Cutting a C₂₂H₁₆ hydrocarbon with four hexagons into fragments: lower bounds in the Hubbard model

The molecule is C₂₂H₁₆, with the SMILES c1ccc(-c2ccc(-c3ccc4ccccc4c3)cc2)cc1. Its 22 carbons, numbered in that order, have one π orbital each, and the 25 bonds are 1–2–…–18, 19–20, 21–22, 1–22, 4–21, 5–20, 8–19, 9–18 and 12–17. The Hamiltonian is H = −Σ tᵢⱼhᵢⱼ + U Σ nᵢ↑nᵢ↓, where hᵢⱼ = Σσ (c†ᵢσ cⱼσ + h.c.) hops along a bond. The hopping tᵢⱼ is 0.9 on 4–5 and 8–9, and 1 on the other bonds, with U = 6.

We bound E₀, the lowest energy of this finite lattice model with 22 π electrons, using interacting pieces of at most six atoms.

Bounds are rounded outwards (lower ones down, upper ones up). Gaps and percentages come from the printed numbers.

From above, the best determinant found, which breaks spin symmetry with |n↑ − n↓| up to 0.89, gives −7.923 and a matrix-product state of bond dimension 300 gives E₀ ≤ −10.249, with a hopping energy of −19.1. For a lower bound, put xᵢ = nᵢ − 1 and qᵢ = xᵢ²/2. Since Σxᵢ = 0, the on-site terms equal 6Σqᵢ. If H is cut into pieces, E₀ is at least the sum of their lowest eigenvalues, each taken over all electron numbers N and spins S (Anderson's bound).

Start with the stars (an atom and its neighbours). Each term is shared equally among those of the 22 pieces that contain it. Like pieces share a row.

piece | how many | N, S | energy ≥
−(1/2)(h₁₂ + h₂₃) + 2(q₁ + q₂ + q₃) | 5 | 3, 1/2 | −0.6181
−(1/2)(h₂₃ + h₃₄) + 2(q₂ + q₃) + (3/2)q₄ | 10 | 3, 1/2 | −0.6500
−0.5(h₃₄ + h₄,₂₁) − 0.45h₄₅ + 2(q₃ + q₂₁) + 1.5(q₄ + q₅) | 4 | 4, 1 | −0.8586
−(1/2)(h₉,₁₈ + h₁₇,₁₈) + (3/2)(q₉ + q₁₇) + 2q₁₈ | 1 | 3, 1/2 | −0.6813
−(1/2)(h₁₁,₁₂ + h₁₂,₁₃ + h₁₂,₁₇) + 2(q₁₁ + q₁₃) + (3/2)(q₁₂ + q₁₇) | 2 | 4, 1 | −0.9086

So E₀ ≥ −5×0.6181 − 10×0.6500 − 4×0.8586 − 0.6813 − 2×0.9086 = −15.5234. The pieces' ground states disagree: ⟨h₁₁,₁₂⟩ is 0.91 in {11, 12, 13, 17} but 1.17 in {10, 11, 12} (the symmetry-averaged trial state has 0.70), and ⟨q₄⟩ is 0.057 in {4, 5, 6, 20} but 0.136 in {3, 4, 5, 21} (the trial state has 0.075). Moving a little of a term to the piece where it contributes the higher energy raises the sum.

The next table tunes the shares, then adds a free-electron piece that spans the whole graph (its minimum is −Σ|one-electron levels|), and then lets overlapping pieces trade terms Sᵢ·Sⱼ, xᵢxⱼ and longer hops that cancel in the sum. A linking piece is a bond that those rings miss, with its neighbours if that makes at most six.

pieces | how many | atoms in each | equal | tuned | free piece | trades | gap/hopping energy | seconds
bonds | 25 | 2 | −26.66 | −26.58 | −22.65 | −22.65 | 65% | 1.1
stars | 22 | 3–4 | −15.53 | −12.85 | −12.85 | −12.76 | 13% | 3.4
connected triples | 34 | 3 | −17.01 | −14.66 | −14.66 | −14.63 | 23% | 4.7
hexagons with linking pieces | 6 | 6 | −13.04 | −11.83 | −11.83 | −11.70 | 7.6% | 14
connected sets of four | 52 | 4 | −16.54 | −12.29 | −12.29 | −11.92 | 8.7% | 24
bonds with all their neighbours | 25 | 4–6 | −14.96 | −11.84 | −11.84 | −11.59 | 7.0% | 35

For the bonds with all their neighbours, the three steps remove 66%, 0% and 5% of the equal shares' gap.

Here is a whole certificate on the hexagons with linking pieces, with the shares from the column “tuned” rounded. A piece's slack is its mean in the trial state less its bound.

piece | copies | N, S | energy ≥ | slack
−(h₁₂ + h₁,₂₂ + h₂₃ + h₂₁,₂₂) − 0.4(h₃₄ + h₄,₂₁) + 6(q₁ + q₂ + q₂₂) + 5.4(q₃ + q₂₁) − 0.6q₄ | 1 | 5, 1/2 or 7, 1/2 | −2.231 | 0.085
−0.6(h₃₄ + h₄,₂₁) − 0.9h₄₅ − 0.3(h₅₆ + h₅,₂₀) + 0.6(q₃ + q₂₁) + 6.6q₄ + 4.4q₅ + 0.2(q₆ + q₂₀) | 1 | 6, 0 | −1.150 | 0.247
−0.7(h₅₆ + h₅,₂₀) − (h₆₇ + h₁₉,₂₀) − 0.6(h₇₈ + h₈,₁₉) + 1.6q₅ + 5.8(q₆ + q₂₀) + 5.6(q₇ + q₁₉) + 0.9q₈ | 1 | 6, 0 | −2.241 | 0.143
−0.4(h₇₈ + h₈,₁₉ + h₉,₁₈) − 0.9h₈₉ − 0.6h₉,₁₀ + 0.4(q₇ + q₁₉) + 5.1q₈ + 5.6q₉ + 0.9q₁₀ − 0.1q₁₈ | 1 | 6, 0 | −1.183 | 0.275
−0.4h₉,₁₀ − 0.6h₉,₁₈ − (h₁₀,₁₁ + h₁₁,₁₂ + h₁₇,₁₈) − 0.5h₁₂,₁₇ + 0.4q₉ + 5.1q₁₀ + 6q₁₁ + 3.1q₁₂ + 3.2q₁₇ + 6.1q₁₈ | 1 | 6, 0 | −2.315 | 0.453
−(h₁₂,₁₃ + h₁₃,₁₄ + h₁₄,₁₅ + h₁₅,₁₆ + h₁₆,₁₇) − 0.5h₁₂,₁₇ + 2.9q₁₂ + 6(q₁₃ + q₁₄ + q₁₅ + q₁₆) + 2.8q₁₇ | 1 | 6, 0 | −2.752 | 0.420

So E₀ ≥ −2.231 − 1.150 − 2.241 − 1.183 − 2.315 − 2.752 = −11.872. The slacks add up to 1.623, which is this certificate's gap, and 28% of that lies in the piece on {9, 10, 11, 12, 17, 18}. The best entry in the table of all the cuts gives −11.59 ≤ E₀ ≤ −10.249.